A one-dimensional cluster A₂BC with contact forces

The real line holds two bosons A of mass 1, one particle B of mass 1 and one particle C of mass 3. H = Σpᵢ²/2mᵢ + Σgᵢⱼδ(xᵢ − xⱼ) over six pairs (ħ = 1), where g(AA) = −4, g(AB) = −1, g(AC) = −2 and g(BC) = −4. Is A₂BC stable, and where is the bottom E of its spectrum?

Decimal bounds, including those on the margin of stability, are rounded outwards (lower ones down, upper ones up). Percentages come from the printed bounds.

A pair of reduced mass μ has the cusp exp(−κ|x|), with κ = −μg: κ(AA) = 4 × 1/2 = 2, κ(AB) = 1 × 1/2 = 1/2, κ(AC) = 2 × 3/4 = 3/2 and κ(BC) = 4 × 3/4 = 3. So A₂ is bound at −½ × 2 × 4 = −4, AB is bound at −½ × 1/2 × 1 = −1/4, AC is bound at −½ × 3/2 × 2 = −3/2 and BC is bound at −½ × 3 × 4 = −6.

Hall–Post: the internal kinetic energy is the sum of the pairs' relative ones with weights (mᵢ + mⱼ)/6, and each weight divides that pair's energy. That gives E ≥ −4/(1/3) − 2 × (1/4)/(1/3) − 2 × (3/2)/(2/3) − 6/(2/3) = −27.

Barta: E is at least the least Hψ/ψ of any positive ψ. The product ψ of the six cusps cancels every δ, and decays in each gap at the rate a = Σκ of the pairs spanning it. With vᵢ = −∂ᵢ ln ψ/mᵢ, the six orderings up to reflection have
ordering | a | v | Hψ/ψ = −Σ½mv² | probability
AABC | 4, 4, 6 | −4, 0, −2, 2 | −8 − 2 − 6 = −16 | 14/75
AACB | 4, 4, 4 | −4, 0, 0, 4 | −8 − 8 = −16 | 7/25
ABAC | 4, 7, 6 | −4, −3, 1, 2 | −8 − 9/2 − 1/2 − 6 = −19 | 8/75
ABCA | 4, 7, 4 | −4, −3, 1, 4 | −8 − 9/2 − 3/2 − 8 = −22 | 4/25
ACAB | 4, 7, 4 | −4, −1, 3, 4 | −8 − 3/2 − 9/2 − 8 = −22 | 4/25
BAAC | 4, 7, 6 | −4, −3, 1, 2 | −8 − 9/2 − 1/2 − 6 = −19 | 8/75
The least value, in ABCA and ACAB, proves E ≥ −22. The probabilities go as 1/Πa, and averaging gives E ≤ −464/25 = −18.5600.

The v need not be a gradient. Squaring ∂ᵢ + mᵢvᵢ proves E ≥ −max Σ½mv² whenever the separation speeds of two neighbours, before and after their exchange, add up to at least −2g: 8 for AA, 2 for AB, 4 for AC and 8 for BC. The optimum rounds to this, with v reversed and negated in mirror images.
ordering | v | Σ½mv²
AABC | −4.42, −0.42, −1.79, 2.2 | 18.71845
AACB | −4.42, −0.42, 0.2, 4.21 | 18.77845
ABAC | −4.04, −2.8, 0.57, 2.09 | 18.7954
ABCA | −3.63, −2.97, 1.03, 3.51 | 18.7503
ACAB | −3.76, −0.87, 2.51, 3.85 | 18.76545
BAAC | −3.86, −3.1, 0.9, 2.01 | 18.71995
In AACB, for instance, AA has 2 × 4 = 8, AC has 0.62 + 3.38 = 4 with ACAB and CB has 4.01 + 3.99 = 8 with AABC. Hence E ≥ −18.7954.

For an upper bound, let the rate in a gap depend freely on the two groups that it separates: a = 4 for A–ABC, 4 for B–A₂C, 6.2 for C–A₂B, 4.5 for A₂–BC and 6.9 for AB–AC.
ordering | probability | v | Σ½mv² | contacts Σga
AABC | 0.1702 | −4, −0.5, −1.7, 31/15 | 15.98 | −16 − 4.5 − 24.8 = −45.3
AACB | 0.2638 | −4, −0.5, 1/6, 4 | 16.17 | −16 − 9 − 16 = −41
ABAC | 0.1110 | −4, −2.9, 0.7, 31/15 | 18.86 | −4 − 6.9 − 12.4 = −23.3
ABCA | 0.1720 | −4, −2.9, 29/30, 4 | 21.61 | −4 − 27.6 − 8 = −39.6
ACAB | 0.1720 | −4, −29/30, 2.9, 4 | 21.61 | −8 − 13.8 − 4 = −25.8
BAAC | 0.1110 | −4, −2.9, 0.7, 31/15 | 18.86 | −4 − 27.6 − 12.4 = −44
The unrounded entries give E ≤ −18.6413, and sums of 3, 8 and 24 such functions, with identical particles told apart and then symmetrized, give −18.6617, −18.6894 and −18.7001 (1.2 s).

Against E ≤ −18.7001, relative gaps are 44% for Hall–Post, 18% for Barta and 0.30% for the unrounded v, whose bound is −18.7565 (20 ms). Uncertified, the optimum's multipliers (and the trial state) give probability 0.243 (0.254) to AACB, 0.195 (0.185) to ABCA and 0.184 (0.175) to ACAB, the trial state's three likeliest orderings, while ⟨δ⟩ is 2.55 (2.53) for AA, 1.90 (1.90) for AB, 2.55 (2.55) for AC and 3.33 (3.33) for BC.

The same bound on the fragments gives thresholds of −10 for A₂ + BC, at least −9.2513 for B + A₂C, at least −8.8149 for A + ABC, at least −5.0295 for C + A₂B and −7/4 for AB + AC. So A₂BC is stable, by at least 8.7001 and at most 8.7565, against A₂ + BC.